A local average in the lattice gas on the CdSO₄ net with two types of bond

The infinite CdSO₄ net has sites A and B in each cell (x,y,z). With a bare letter meaning cell 0, the bonds of type 1 are the translates of A–A(0,1,0), A–B and B–B(1,0,0); those of type 2 are the translates of A–B(0,0,−1). Each site holds n = 0 or 1 particles. The Boltzmann weight has a factor (1/3)^(nᵢnⱼ) for each bond of type 1, 10^(nᵢnⱼ) for each bond of type 2 and (1/3)^nᵢ for each site. Bound ⟨nᵢ⟩ on site B, averaged over the lattice's symmetries, in any periodic Gibbs state.

Bounds are rounded outwards (lower ones down, upper ones up), and the gaps between them come from the printed numbers.

Averaging over lattice symmetries keeps a state Gibbs. In a Gibbs state any finite set of free sites has Boltzmann probabilities given its boundary (the Dobrushin–Lanford–Ruelle equations), but the boundary's distribution is unknown. So any quantity's average lies between its least and greatest conditional mean, and terms that average to zero by symmetry may be added to it first. The tables give these conditional means, with one boundary state for each distinct row of means, and in each ⟨X⟩ is the wanted average.

Let site 0 = A be free, with the boundary 1 = A(0,1,0), 2 = A(0,−1,0), 3 = B, 4 = B(0,0,−1). Take X = n₀, Y = (n₁ + n₂)/2, V = n₄ and W = n₃. By symmetry ⟨Y⟩ = ⟨V⟩, ⟨X⟩ = ⟨W⟩ and ⟨Y⟩ = ⟨W⟩.
boundary | odds 0:1 | X | Y | V | W | X + (2/7)(Y − V) − (1/8)(X − W) − (1/79)(Y − W) | X + (13/18)(Y − V) + (9/23)(X − W) − (3/5)(Y − W)
0000 | 3:1 | 1/4 | 0 | 0 | 0 | 7/32 | 0.348
0001 | 3:10 | 10/13 | 0 | 1 | 0 | 0.387 | 1873/5382
0010 | 9:1 | 1/10 | 0 | 0 | 1 | 0.225 | 0.348
0011 | 9:10 | 10/19 | 0 | 1 | 1 | 0.312 | 0.219
0100 | 9:1 | 1/10 | 1/2 | 0 | 0 | 0.224 | 0.200
0101 | 9:10 | 10/19 | 1/2 | 1 | 0 | 0.311 | 0.071
0110 | 27:1 | 1/28 | 1/2 | 0 | 1 | 0.305 | 0.319
0111 | 27:10 | 10/37 | 1/2 | 1 | 1 | 0.225 | −0.076
1100 | 27:1 | 1/28 | 1 | 0 | 0 | 0.304 | 0.172
1101 | 27:10 | 10/37 | 1 | 1 | 0 | 0.224 | −0.224
1110 | 81:1 | 1/82 | 1 | 0 | 1 | 0.421 | 0.348
1111 | 81:10 | 10/91 | 1 | 1 | 1 | 0.221 | −0.238
X + (2/7)(Y − V) − (1/8)(X − W) − (1/79)(Y − W) is least at 0000, so ⟨X⟩ ≥ 7/32. X + (13/18)(Y − V) + (9/23)(X − W) − (3/5)(Y − W) is greatest at 0001, so ⟨X⟩ ≤ 1873/5382.

Let sites 0 = B(0,0,−1) and 1 = A be free, with the boundary 2 = A(0,0,−1), 3 = B(1,0,−1), 4 = B(−1,0,−1), 5 = A(0,1,0), 6 = A(0,−1,0), 7 = B. Take X = (n₀ + n₁)/2 and Y = (n₂ + n₃ + n₄ + n₅ + n₆ + n₇)/6. By symmetry ⟨X⟩ = ⟨Y⟩.
boundary | odds 00:01:10:11 | X | Y | X − (9/19)(X − Y) | X − (35/104)(X − Y)
000000 | 9:3:3:10 | 13/25 | 0 | 0.274 | 0.345
000001 | 27:3:9:10 | 16/49 | 1/6 | 0.251 | 0.273
000011 | 81:3:27:10 | 25/121 | 1/3 | 0.267 | 0.249
000111 | 243:3:81:10 | 52/337 | 1/2 | 0.318 | 0.271
001001 | 81:9:9:10 | 19/109 | 1/3 | 517/2071 | 0.228
001011 | 243:9:27:10 | 28/289 | 1/2 | 0.288 | 0.233
001111 | 729:9:81:10 | 55/829 | 2/3 | 0.351 | 0.268
011011 | 729:27:27:10 | 37/793 | 2/3 | 0.340 | 0.255
011111 | 2187:27:81:10 | 64/2305 | 5/6 | 0.409 | 0.299
111111 | 6561:81:81:10 | 91/6733 | 1 | 0.481 | 0.34551
X − (9/19)(X − Y) is least at 001001, so ⟨X⟩ ≥ 517/2071. X − (35/104)(X − Y) is greatest at 111111, so ⟨X⟩ ≤ 0.3456.

Let sites 0 = A and 1 = B be free, with the boundary 2 = A(0,1,0), 3 = A(0,−1,0), 4 = B(0,0,−1), 5 = B(1,0,0), 6 = B(−1,0,0), 7 = A(0,0,1). Take X = (n₀ + n₁)/2, Y = (n₂ + n₃ + n₅ + n₆)/4 and V = (n₄ + n₇)/2. By symmetry ⟨Y⟩ = ⟨V⟩ and ⟨X⟩ = ⟨Y⟩.
boundary | odds 00:01:10:11 | X | Y | V | X + (11/28)(Y − V) + (1/62)(X − Y) | X + (17/25)(Y − V) + (7/13)(X − Y)
000000 | 27:9:9:1 | 5/23 | 0 | 0 | 0.221 | 100/299
000001 | 27:90:9:10 | 7/16 | 0 | 1/2 | 0.248 | 0.333
000010 | 81:9:27:1 | 19/118 | 1/4 | 0 | 0.258 | 0.283
000011 | 81:90:27:10 | 137/416 | 1/4 | 1/2 | 0.232 | 0.202
000110 | 243:9:81:1 | 23/167 | 1/2 | 0 | 0.328 | 0.283
000111 | 243:90:81:10 | 191/848 | 1/2 | 1/2 | 0.221 | 0.077
001001 | 27:90:90:100 | 190/307 | 0 | 1 | 0.236 | 0.272
001010 | 81:9:270:10 | 299/740 | 1/4 | 1/2 | 0.308 | 0.317
001011 | 81:90:270:100 | 280/541 | 1/4 | 1 | 0.227 | 0.152
001110 | 243:9:810:10 | 0.3913 | 1/2 | 1/2 | 0.390 | 0.333
001111 | 243:90:810:100 | 50/113 | 1/2 | 1 | 0.245 | 0.072
010010 | 243:27:27:1 | 14/149 | 1/2 | 0 | 0.284 | 0.215
010011 | 243:270:27:10 | 0.288 | 1/2 | 1/2 | 0.285 | 0.174
010110 | 729:27:81:1 | 55/838 | 3/4 | 0 | 0.349 | 0.207
010111 | 729:270:81:10 | 0.170 | 3/4 | 1/2 | 0.259 | 0.028
011011 | 243:270:270:100 | 370/883 | 1/2 | 1 | 0.221 | 0.035
011110 | 729:27:810:10 | 0.2719 | 3/4 | 1/2 | 0.362 | 0.184
011111 | 729:270:810:100 | 0.335 | 3/4 | 1 | 0.230 | −0.058
110110 | 2187:81:81:1 | 41/1175 | 1 | 0 | 0.412 | 0.195
110111 | 2187:810:81:10 | 0.1475 | 1 | 1/2 | 0.330 | 0.028
111111 | 2187:810:810:100 | 0.2329 | 1 | 1 | 0.2205 | −0.180
X + (11/28)(Y − V) + (1/62)(X − Y) is least at 111111, so ⟨X⟩ ≥ 0.2205. X + (17/25)(Y − V) + (7/13)(X − Y) is greatest at 000000, so ⟨X⟩ ≤ 100/299.

Using every such identity gives a linear program for the boundary states' probabilities. Each row below adds one set of free sites, which replaces any that it contains. Gaps are relative to |⟨nᵢ⟩|, which is 0.272 at the last row's midpoint.
region added | unknowns | ⟨nᵢ⟩ ≥ | ⟨nᵢ⟩ ≤ | gap | time
each single site | 12 | 0.219 | 0.348 | 47% | 0.01 s
B(0,0,−1), A | 21 | 0.250 | 0.346 | 35% | 0.01 s
A, B | 42 | 0.252 | 0.327 | 28% | 0.02 s
A, A(0,1,0) | 78 | 0.253 | 0.311 | 21% | 0.04 s
A, B, A(0,0,1) | 156 | 0.256 | 0.300 | 16% | 0.04 s
A, A(0,1,0), A(0,2,0) | 264 | 0.257 | 0.296 | 14% | 0.08 s
B(0,0,−1), A, B, A(0,0,1) | 354 | 0.258 | 0.294 | 13% | 0.1 s
A, B, A(0,1,0), B(0,1,0), A(0,0,1), A(0,1,1) | 1,666 | 0.262 | 0.282 | 7.4% | 6 s

In row 6, the range is [0.025, 0.761] from one region and its own symmetries alone, [0.253, 0.320] with identities between single sites and [0.256, 0.297] with those between pairs. The largest shifts, in total variation, that each neighbour alone can cause in a site's distribution sum to as much as 3×180/703 + 27/52 ≈ 1.29, so Dobrushin's criterion does not apply. With the weight (1/3)^(nᵢnⱼ) changed to w^(nᵢnⱼ), row 6 gives [0.206, 0.277] at w = 1/8, [0.224, 0.282] at w = 1/5, [0.304, 0.324] at w = 1/2 and [0.360, 0.368] at w = 2/3.